Anisotropic chiral two-photon Rabi model with a Stark term and a Kerr term: which of two sectors lies lower

A doublet (σz = ±1, σ₊ = σ₋† = |↑⟩⟨↓|) couples to untruncated oscillators a and b. In units of a's quantum,
H = a†a + b†b + 0.25σz + 0.25σz a†a + 0.1a†²a² + 0.4(a²σ₊ + a†²σ₋) + 0.6(b†²σ₊ + b²σ₋).
E₁ is the lowest energy among the states that H connects to |0,0,↓⟩ (no quanta in a, none in b), and E₂ the same for |1,0,↓⟩. Enclose E₂ − E₁.

Bounds are rounded outwards (lower ones down, upper ones up), and pivots are rounded down. Gaps come from the printed numbers.

First sector. a²σ₊ annihilates |0,0,↓⟩, and b†²σ₊ and a†²σ₋ alternately generate |0,0,↓⟩, |0,2,↑⟩, |2,2,↓⟩, |2,4,↑⟩, |4,4,↓⟩, …. In this chain d(n) = ⟨n|H|n⟩ and β(n) = ⟨n−1|H|n⟩², counting sites from 0.
|2j,2j,↓⟩: d(2j) = 2j + 2j − 0.25 − 0.25(2j) + 0.1(2j)(2j−1) = 0.4j² + 3.3j − 0.25, β(2j) = 0.16(2j)(2j−1).
|2j,2j+2,↑⟩: d(2j+1) = 2j + (2j+2) + 0.25 + 0.25(2j) + 0.1(2j)(2j−1) = 0.4j² + 4.3j + 2.25, β(2j+1) = 0.36(2j+2)(2j+1).
Thus d = −0.25, 2.25, 3.45, 6.95, 7.95, 12.45, 13.25, 18.75, … and β = 0, 0.72, 0.32, 4.32, 1.92, 10.8, 4.8, 20.16, ….

Second sector. a²σ₊ annihilates |1,0,↓⟩, and b†²σ₊ and a†²σ₋ alternately generate |1,0,↓⟩, |1,2,↑⟩, |3,2,↓⟩, |3,4,↑⟩, |5,4,↓⟩, ….
|2j+1,2j,↓⟩: d(2j) = (2j+1) + 2j − 0.25 − 0.25(2j+1) + 0.1(2j+1)(2j) = 0.4j² + 3.7j + 0.5, β(2j) = 0.16(2j+1)(2j).
|2j+1,2j+2,↑⟩: d(2j+1) = (2j+1) + (2j+2) + 0.25 + 0.25(2j+1) + 0.1(2j+1)(2j) = 0.4j² + 4.7j + 3.5, β(2j+1) = 0.36(2j+2)(2j+1).
Thus d = 0.5, 3.5, 4.6, 8.6, 9.5, 14.5, 15.2, 21.2, … and β = 0, 0.72, 0.96, 4.32, 3.2, 10.8, 6.72, 20.16, ….

In the first sector, ψ = (50, −16, 3, −1) has Σψ² = 2766 and Σdψ² = −625 + 576 + 31.05 + 6.95 = −11, and the links subtract 2(800√0.72 + 48√0.32 + 3√4.32) ≥ 1424.4, so ⟨H⟩ ≤ (−11 − 1424.4)/2766 ≤ −0.518. For any weight q > 0, a link can lower the energy by at most qψ(n)² + (β/q)ψ(n−1)², by a completed square. So H ≥ diag R, with R(n) = d(n) − q(n) − β(n+1)/q(n+1) and q(0) = 0. In the second sector, q(2j) = 2j+1 and q(2j+1) = 1.6(2j+2) give, for n ≥ 1,
R(2j) = 0.4j² + 3.7j + 0.5 − (2j+1) − 0.225(2j+1) = 0.4j² + 1.25j − 0.725,
R(2j+1) = 0.4j² + 4.7j + 3.5 − 1.6(2j+2) − 0.16(2j+2) = 0.4j² + 1.18j − 0.02.
Beyond site 3, R(n) ≥ R(4) = 3.375 ≥ x = 0.258, so there the pivots of H − x, eliminated inwards by p(n) = d(n) − x − β(n+1)/p(n+1), are at least q(n). From q(4) = 5, rounding down:
p(3): 8.342 − 3.2/5 → 7.702
p(2): 4.342 − 4.32/7.702 → 3.781
p(1): 3.242 − 0.96/3.781 → 2.988
p(0): 0.242 − 0.72/2.988 → 0.001
All are positive, so E₂ ≥ 0.258 > −0.518 ≥ E₁.

Conversely, for E₂, ψ = (50, −14, 4, −1) has Σψ² = 2713 and Σdψ² = 1250 + 686 + 73.6 + 8.6 = 2018.2, and the links subtract 2(700√0.72 + 56√0.96 + 4√4.32) ≥ 1314.3, so ⟨H⟩ ≤ (2018.2 − 1314.3)/2713 ≤ 0.26. For E₁, q(2j) = 1.6(2j) and q(2j+1) = 1.6(2j+2) give
R(2j) = 0.4j² + 3.3j − 0.25 − 1.6(2j) − 0.225(2j+1) = 0.4j² − 0.35j − 0.475,
R(2j+1) = 0.4j² + 4.3j + 2.25 − 1.6(2j+2) − 0.1(2j+1) = 0.4j² + 0.9j − 1.05.
Beyond site 3, R(n) ≥ R(4) = 0.425 ≥ x = −0.521, and from q(4) = 6.4:
p(3): 7.471 − 1.92/6.4 → 7.171
p(2): 3.971 − 4.32/7.171 → 3.368
p(1): 2.771 − 0.32/3.368 → 2.675
p(0): 0.271 − 0.72/2.675 → 0.001
Hence 0.776 ≤ E₂ − E₁ ≤ 0.26 + 0.521 = 0.781.

With more digits, and the two gaps' sum relative to the splitting of about 0.778:
last site kept | E₁ | E₂ | both gaps/splitting | decided | time
1 | [−0.5197, −0.5107] | [0.253, 0.277] | 0.042 | yes | 7 ms
2 | [−0.5195, −0.5179] | [0.2583, 0.2614] | 0.0060 | yes | 7 ms
3 | [−0.519241, −0.519178] | [0.25896, 0.25918] | 3.6e-4 | yes | 8 ms
4 | [−0.5192321, −0.5192246] | [0.259047, 0.259064] | 3.1e-5 | yes | 8 ms
So 0.778271 ≤ E₂ − E₁ ≤ 0.778297 from the last row, against 0.75 without the coupling. The last row's upper states have ⟨a†a⟩ ≈ 0.00558, ⟨b†b⟩ ≈ 0.188 and ⟨σz⟩ ≈ −0.817, against ⟨a†a⟩ ≈ 1.01, ⟨b†b⟩ ≈ 0.160 and ⟨σz⟩ ≈ −0.851 (uncertified).

With the couplings scaled by λ:
λ | E₂ − E₁
0.25 | [0.752, 0.753]
0.5 | [0.760, 0.761]
0.75 | [0.770, 0.771]
1 | [0.778, 0.779]
1.25 | [0.779, 0.780]
1.5 | [0.768, 0.769]
2 | [0.673, 0.674]